At which order in the interaction does each density-matrix bound fail? Selenium dioxide (SeO₂), (12e, 9o)

The model geometry is C2v, with these bond lengths in Å: each Se–O 1.60. Angle: O1–Se–O2 115°. H is the Coulomb Hamiltonian of 12 electrons in the 9 active orbitals of a ¹A₁ CASSCF/def2-SVP solution, with 19 inner orbitals (10 a₁, 1 a₂, 3 b₁, 5 b₂) kept full. The orbitals listed are the canonical Hartree–Fock orbitals of this H. This finite model is defined by its integrals in double precision, and its lower bounds say nothing about the continuum.

Orbitals (C2v labels; main atomic weights):
1 (a₁): σ(Se–O); O 2p 61%, Se 4p 33%
2 (b₂): σ(Se–O); O 2p 70%, Se 4p 28%
3 (b₁): π(Se–O); O 2p 54%, Se 4p 45%
4 (b₂): nonbonding; O 2p 98%
5 (a₁): in-plane π*(Se–O); O 2p 82%
6 (a₂): nonbonding π; O 2p 98%
7 (b₁): π*(Se–O); Se 4p 53%, O 2p 45%
8 (a₁): σ*(Se–O); Se 4p 38%, O 2p 33%
9 (b₂): σ*(Se–O); Se 4p 59%, O 2p 24%

The determinant Φ with occupations |222222000⟩ lies at −2549.0051 hartree. E is H's lowest singlet eigenvalue, in millihartree (mEh) from there, and −E will be called the correlation energy. Now let F be Φ's Fock operator and H(λ) = F + λ(H − F), with integrals again in double precision. E(λ) is its lowest singlet eigenvalue minus ⟨Φ|H(λ)|Φ⟩. How do the lower bounds on E(λ)/λ² depend on λ?

Energy bounds are rounded outwards (lower ones down, upper ones up). The gaps and percentages that follow come from the printed numbers.

⟨H⟩ is linear in the one- and two-electron density matrices (the moments), so its minimum under conditions that every state obeys is a lower bound, here certified in interval arithmetic. The minimizing moments are called the optimum. With annihilators a, occupations n = a†a and their total N, ⟨B†B⟩ ≥ 0 for any linear combination B of monomials aa (D), a†a† (Q) or a†a (G). For aaa (T1) or a†aa (T2), the three-electron terms cancel in ⟨B†B + BB†⟩ ≥ 0. The moments are spin-invariant, and obey the sum rules ⟨X(N − 12)⟩ = ⟨XS_z⟩ = 0 for X = 1 or a†a.

The orbital energies are −743, −739, −592, −499, −496, −460, 63, 372, 419 mEh. As λ → 0, E/λ² tends to the MP2 energy. In it, moving electrons i,j → a,b gives −c(x² + y² − xy)/Δ, with the repulsion integrals x = (i,a|j,b) and y = (i,b|j,a), the rise Δ in orbital energies, and c = 1, 2 or 4 orderings of the indices. The largest terms are:
5,6 → 7,9: (5,7|6,9) = 6 and (5,9|6,7) = 92, so −4×(6² + 92² − 6×92)/1438 = −22.1
6,6 → 7,7: (6,7|6,7) = 151, so −151²/1046 = −21.8
4,6 → 7,8: (4,7|6,8) = −7 and (4,8|6,7) = −90, so −4×(7² + 90² − 7×90)/1394 = −21.6
2,6 → 7,8: (2,7|6,8) = −6 and (2,8|6,7) = −76, so −4×(6² + 76² − 6×76)/1634 = −13.1
1,3 → 7,8: (1,7|3,8) = 14 and (1,8|3,7) = 75, so −4×(14² + 75² − 14×75)/1770 = −10.8
2,3 → 7,9: (2,7|3,9) = −10 and (2,9|3,7) = −73, so −4×(10² + 73² − 10×73)/1813 = −10.4
4,5 → 8,9: (4,8|5,9) = −60 and (4,9|5,8) = 0, so −4×(60² + 0² − 60×0)/1786 = −8.1
From unrounded integrals, all terms add up to −157.19 (uncertified).

Bounds on E/λ², from above by the numerically exact full-CI state Ψ, with each gap as a share of that correlation energy. Pauli caps each spin orbital at one electron, and – was not solved.
λ | weight of Φ | upper | D+Pauli | DQ | DG | DQG | DQG+T1 | DQG+T1+T2
1/32 | 0.99990 | −156.627 | −325284 (207581%) | −710 (353%) | −177.6 (13%) | −159.64 (1.9%) | −158.370 (1.1%) | –
1/16 | 0.99960 | −156.138 | −166276 (106393%) | −709 (354%) | −177.7 (14%) | −159.28 (2.0%) | −157.983 (1.2%) | –
1/8 | 0.9984 | −155.3588 | −86666 (55684%) | −709 (356%) | −178.2 (15%) | −158.81 (2.2%) | −157.49 (1.4%) | −155.3638 (0.0032%)
1/4 | 0.9937 | −154.4824 | −46361 (29911%) | −717 (364%) | −180.0 (17%) | −158.78 (2.8%) | −157.41 (1.9%) | −154.5083 (0.017%)
1/2 | 0.9739 | −154.9247 | −25341 (16257%) | −777 (402%) | −186.2 (20%) | −161.64 (4.3%) | −160.10 (3.3%) | −155.0734 (0.096%)
1 | 0.873 | −162.699 | −13861 (8419%) | −1185 (628%) | −209.3 (29%) | −177.54 (9.1%) | −175.54 (7.9%) | −163.873 (0.72%)
2 | 0.050 | −221.02 | −7401 (3249%) | −1400 (533%) | −322.4 (46%) | −261.9 (18%) | −258.6 (17%) | −238.48 (7.9%)
−1/2 | 0.9607 | −184.275 | −36094 (19487%) | −839 (355%) | −215.3 (17%) | −193.26 (4.9%) | −191.22 (3.8%) | −184.623 (0.19%)
−1 | 0.237 | −470.97 | −19430 (4026%) | −1168 (148%) | −551.5 (17%) | −538.6 (14%) | −534.6 (14%) | −478.30 (1.6%)
seconds at λ = 1 | – | – | 0.2 | 0.3 | 0.4 | 0.5 | 1.2 | 7.4

If a gap in E goes as λᵖ, then doubling λ multiplies the gap in E/λ² by 2ᵖ⁻².
conditions | λ | p
D+Pauli | 1/32 to 1/16 | 2 + log₂(166119.862/325127.373) = 1.0
DQ | 1/32 to 1/16 | 2 + log₂(552.862/553.373) = 2.0
DG | 1/32 to 1/16 | 2 + log₂(21.562/20.973) = 2.0
DQG | 1/32 to 1/16 | 2 + log₂(3.142/3.013) = 2.1
DQG+T1 | 1/32 to 1/16 | 2 + log₂(1.845/1.743) = 2.1
DQG+T1+T2 | 1/8 to 1/4 | 2 + log₂(0.0259/0.0050) = 4.4
To judge by these couplings: D+Pauli fails already at first order; DQ, DG, DQG and DQG+T1 get the second-order (MP2) term wrong; DQG+T1+T2 has an error that falls much faster than λ².

An eigenvalue is the least value of a condition's mean square over B with coefficients of norm 1. These are uncertified, like the moments below (– if above −10⁻⁵).
λ | 1/8 | 1/4 | 1/2 | 1 | 2 | −1/2 | −1
G at the DQ optimum | −0.038 | −0.15 | −0.56 | −1.9 | −2.0 | −0.51 | −1.5
T1 at the DQG optimum | −0.00004 | −0.00017 | −0.00087 | −0.0063 | −0.060 | −0.0012 | −0.012
T2 at the DQG optimum | −0.00006 | −0.00025 | −0.0013 | −0.010 | −0.10 | −0.0014 | −0.10

At λ = 1/4, the DQ optimum violates G, for example on orbitals 8, 9 [σ*(Se–O)]. For B = a†₈↑a₉↑, B†B = (1−n₈↑)n₉↑ = n₉↑ − n₈↑n₉↑ has the mean 0.001 in Ψ, but −0.004 in that optimum.

At λ = 1/4, the DQG optimum violates T1, for example on orbitals 1, 2 [σ(Se–O)], 4 [nonbonding] and 8 [σ*(Se–O)]. Take B₁ = a₈↑a₂↑a₁↑ and B₂ = a₈↑a₄↑a₁↑ (braces are anticommutators).
rounded mean of | Ψ | DQG
{B₁†, B₁} = n₁↑n₂↑n₈↑ + (1−n₁↑)(1−n₂↑)(1−n₈↑) = 1 − n₁↑ − n₂↑ − n₈↑ + n₁↑n₂↑ + n₁↑n₈↑ + n₂↑n₈↑ | 0.000804 | 0.000683
{B₂†, B₂} = n₁↑n₄↑n₈↑ + (1−n₁↑)(1−n₄↑)(1−n₈↑) | 0.000466 | 0.000407
{B₁†, B₂} = [n₁↑n₈↑ − (1−n₁↑)(1−n₈↑)]a†₂↑a₄↑ = −(1 − n₁↑ − n₈↑)a†₂↑a₄↑ | −0.000568 | −0.000546
In the last column the cross term's size exceeds the Cauchy–Schwarz limit √(0.000683×0.000407) = 0.000527. For B = 2B₁ + 3B₂, ⟨B†B + BB†⟩ = 4×0.000683 + 9×0.000407 − 12×0.000546 = −0.000157, against 0.000594 in Ψ.

At λ = 1/4, the DQG optimum violates T2, for example on orbitals 3 [π(Se–O)], 6 [nonbonding π] and 7 [π*(Se–O)]. Take B₁ = a†₃↓a₇↑a₃↑ and B₂ = a†₆↓a₇↑a₆↑.
rounded mean of | Ψ | DQG
{B₁†, B₁} = n₃↑(1−n₃↓)n₇↑ + (1−n₃↑)n₃↓(1−n₇↑) = n₃↓ − n₃↑n₃↓ + n₃↑n₇↑ − n₃↓n₇↑ | 0.000024 | 0.000014
{B₂†, B₂} = n₆↑(1−n₆↓)n₇↑ + (1−n₆↑)n₆↓(1−n₇↑) | 0.000020 | 0.000005
{B₁†, B₂} = [n₇↑ + (1−n₇↑)]a†₃↑a†₆↓a₆↑a₃↓ = a†₃↑a†₆↓a₆↑a₃↓ | −0.000008 | −0.000034
In the last column the cross term's size exceeds the Cauchy–Schwarz limit √(0.000014×0.000005) = 0.000008. For B = B₁ + B₂, ⟨B†B + BB†⟩ = 0.000014 + 0.000005 − 2×0.000034 = −0.000049, against 0.000028 in Ψ.

At λ = 2, the DQ optimum violates G, for example on orbitals 3 [π(Se–O)], 6 [nonbonding π] and 7 [π*(Se–O)]. Take B₁ = a†₆↑a₇↑ and B₂ = a†₆↑a₃↑.
rounded mean of | Ψ | DQ
B₁†B₁ = (1−n₆↑)n₇↑ = n₇↑ − n₆↑n₇↑ | 0.357 | 0.035
B₂†B₂ = n₃↑(1−n₆↑) = n₃↑ − n₃↑n₆↑ | 0.374 | −0.015
B₁†B₂ = (1 − n₆↑)a†₇↑a₃↑ | 0.017 | 0.489
The last column's −0.015 for B₂ is already impossible, and the cross term makes it worse. For B = B₁ − B₂, ⟨B†B⟩ = 0.035 − 0.015 − 2×0.489 = −0.958, against 0.697 in Ψ.

At λ = −1, the DG optimum violates Q, for example on orbitals 6 [nonbonding π] and 7 [π*(Se–O)]. For B = a†₆↑a†₇↑, B†B = (1−n₆↑)(1−n₇↑) = 1 − n₆↑ − n₇↑ + n₆↑n₇↑ has the rounded mean 0.000 in Ψ, but −0.006 in that optimum.

The DQ gap is 22 times the DG gap with repulsion (λ = 1), and 8.7 times it with attraction (λ = −1).